Weighted clusters for the SU(3) Heisenberg model on the bilayer star lattice, J = (1, 1, 1)

SU(3) spins, each with three colours, sit on the infinite bilayer star lattice. Its 2D cell has twelve sites (A1 to A12), and A5(0,−1) is A5 shifted by (0,−1) cells. Each cell's 24 bonds form three symmetry classes:
class 1, J₁ = 1: A1–A3, A1–A12, A2–A7, A2–A9, A3–A12, A4–A5, A4–A8, A5–A8, A6–A10, A6–A11, A7–A9, A10–A11 (in a layer, making triangles)
class 2, J₂ = 1: A1–A5(0,−1), A2–A6(0,−1), A3–A4, A7–A11(−1,0), A8–A12(1,0), A9–A10 (in a layer, making dimers)
class 3, J₃ = 1: A1–A2, A3–A9, A4–A10, A5–A6, A7–A12, A8–A11 (rungs, making dimers)
H = Σ J Pᵢⱼ counts each bond once. Pᵢⱼ swaps two sites' colours. Bound the ground-state energy per site, e.

Bounds are rounded outwards (lower ones down, upper ones up), and a tiny safety margin can shift even round values. Unless stated otherwise, gaps and percentages come from the printed numbers.

Let p₁, p₂, p₃ be the means of ⟨P⟩ over each class. Then e = p₁ + 0.5 p₂ + 0.5 p₃. The contents of Young diagrams with at most three rows show 2p₁ + p₂ + p₃ ≥ −2 on a four-arm star (A1, A2, A3, A12, A5(0,−1)). Multiplying by 0.5 gives e ≥ −1.0000.

Any state bounds e from above. These repeat a unit along the given cell vectors, perhaps with commuting or disjoint gates on top, so that interval arithmetic can evaluate them on the infinite lattice.
optimized unit | repeated by | e ≤
twelve unentangled spins | (1,0) (0,1) | 10⁻⁶
two 6-site clusters | (1,0) (0,1) | −0.7675
two 6-site clusters joined by six 2-site gates | (1,0) (0,1) | −0.7675

For Anderson's cluster bound, spread one cell's total couplings, 12 for p₁, 6 for p₂ and 6 for p₃, over the matching terms in a cluster, to make an operator W. Averaged over its symmetry copies, ⟨W⟩ = 12e in the ground state, so e ≥ λ/12 for its lowest eigenvalue λ. The weights can be tuned, and other terms added with weights that cancel over equivalent places, since neither changes that average. These are five of 38 clusters tried with tuned weights, each the best trade-off of bound and simplicity in its size range, except IV, picked as a weaker contrast:
I, A1 with its four neighbours: A1, A5(0,−1), A2, A3, A12
II, A1 with three of its four neighbours and four further sites: A1, A2, A3, A12, A7, A9, A4, A8(−1,0)
III, a class-1 triangle with its six neighbours: A1, A3, A12, A2, A7, A9, A4, A5(0,−1), A8(−1,0)
IV, a class-1 triangle with three of its six neighbours and three further sites: A1, A3, A12, A4, A5(0,−1), A8(−1,0), A10, A6(0,−1), A11(−1,0)
V, A1 with its four neighbours and six further sites: A1, A5(0,−1), A2, A3, A12, A7, A9, A4, A8(−1,0), A10, A11(−1,0)

The table has certified lower bounds on e, with the number of free weights in brackets. The gap is from a row's best bound to the best trial state's energy, relative to 1.4342, that state's depth below the infinite-temperature energy 2/3.
cluster | sites | bonds by class | equal weights | tuned weights | added pair terms | added three-site terms | gap | seconds
I | 5 | 3+1+1 | −1.2288 | −1.0001 (1) | none free | none free | 16% | 0.1
II | 8 | 6+2+3 | −1.0931 | −0.9346 (4) | −0.9316 (8) | −0.9209 (23) | 11% | 0.7
III | 9 | 6+3+3 | −0.9965 | −0.9093 (1) | none free | −0.9015 (4) | 9.3% | 0.5
IV | 9 | 3+3+3 | −1.4180 | none free | −1.4155 (1) | −1.4135 (4) | 45% | 0.6
V | 11 | 6+5+5 | −1.0672 | −0.8850 (7) | −0.8822 (22) | not run | 8.0% | 8
On V, tuned weights close 61% of the gap from −1.0672 and added pair terms 0.93%. The 8 sites of II beat the 9 of IV by 0.4926.

Number the sites of V from 1 to 11. Each row's terms share its weight evenly.
for | terms | equal weight | mean in a ground state of that W | tuned weight
p₁ | 1–4, 1–5 | 4 | −0.827 | 6.8
p₁ | 3–6, 3–7 | 4 | −0.930 | 1.3
p₁ | 4–5 | 2 | −0.858 | 2.9
p₁ | 6–7 | 2 | −0.876 | 1
p₂ | 1–2 | 1.2 | −0.179 | 1.7
p₂ | 4–8, 5–9 | 2.4 | −0.087 | 3.4
p₂ | 6–11, 7–10 | 2.4 | −0.0004 | 0.9
p₃ | 1–3 | 1.2 | 0.088 | 1.8
p₃ | 4–7, 5–6 | 2.4 | 0.101 | 4.1
p₃ | 8–10, 9–11 | 2.4 | −0.930 | 0.1
Equal weights let p₃ be −0.930 on 8–10 but 0.101 on the equivalent 4–7. Tuning gives these two terms the weights 0.050 and 2.1, and both means become −0.091 in a mixture of the tuned W's lowest states. For the Young diagrams [4,4,3], [5,3,3], [5,4,2], [6,3,2], [7,2,2], W's lowest levels are −10.6232, −10.6228, −10.5983, −10.5276, −9.9014, and no other sector goes below the least of them. With these rounded weights, interval Cholesky factorization proves W ≥ −10.6232, so e ≥ −0.8853. The table's −0.8850 comes from a separate certificate, with the weights tuned to seven decimals.

That optimum still tells apart operators that the lattice makes equivalent. Added terms equalize the sets (a), (b) and (c) in turn, each the best of up to four tried, using ten of the 15 further free weights.
set | added terms | mean just before its turn | weight
(a) | P on 1–10, 1–11 | 0.260 | 0.43
(a) | P on 2–6, 2–7 | 0.321 | −0.07
(a) | P on 3–8, 3–9 | 0.192 | −0.54
(a) | P on 4–11, 5–10 | 0.277 | 0.41
(a) | P on 6–8, 7–9 | 0.312 | −0.23
(b) | P on 2–3 | 0.377 | −0.12
(b) | P on 4–10, 5–11 | 0.414 | 0.43
(b) | P on 6–9, 7–8 | 0.393 | −0.31
(c) | P on 1–8, 1–9 | 0.457 | 0.08
(c) | P on 2–4, 2–5 | 0.461 | 0.35
(c) | P on 3–10, 3–11 | 0.452 | −0.2
(c) | P on 4–9, 5–8 | 0.454 | 0.04
(c) | P on 6–10, 7–11 | 0.446 | −0.27
The ten earlier weights are now 6.43, 0.89, 3.27, 1.41, 1.71, 3.32, 0.97, 1.69, 4.21, 0.1. With this rounding, W ≥ −10.5905, so e ≥ −0.8826, a gain of 0.0027. With unrounded weights, the three steps bring 78%, 13% and 9% of the gain. The table's −0.8822 comes from a separate certificate, with all 22 free weights tuned to seven decimals.

The best lower bound is the table's entry for V with added pair terms, whose certificate isn't printed. So −0.8822 ≤ e ≤ −0.7675, which is 0.7675 to 0.8822 below the unentangled state's 0.
uncertified mean | optimum of cluster V | best trial state | difference × coefficient in e
p₁ | −0.7536 | −0.9160 | −0.1624
p₂ | −0.1784 | 0.3333 | 0.2559
p₃ | −0.0787 | −0.0365 | 0.0211
The last column adds up to 0.1146, which differs from cluster V's gap of 0.1147 owing to rounding.

Retuning cluster III, without added terms, at other values of J₂ gives these bounds, beside its uncertified means:
J₂ | e ≥ | p₁ | p₂ | p₃
0.25 | −0.9008 | −0.91 | 0.21 | −0.04
0.5 | −0.8817 | −0.89 | 0.10 | −0.04
0.75 | −0.8759 | −0.82 | −0.03 | −0.08
1.25 | −1.0088 | −0.10 | −0.89 | −0.70
1.5 | −1.1209 | −0.08 | −0.91 | −0.73
2 | −1.3504 | −0.03 | −0.93 | −0.78
Used as a trial state at another J₂, the original ground state has energy e + (0.5 p₂)(J₂ − 1), which can't be below that row's bound. Since e ≤ −0.7675, J₂ = 0.25 gives p₂ ≤ (−0.9008 + 0.7675)/(−0.375) ≤ 0.356.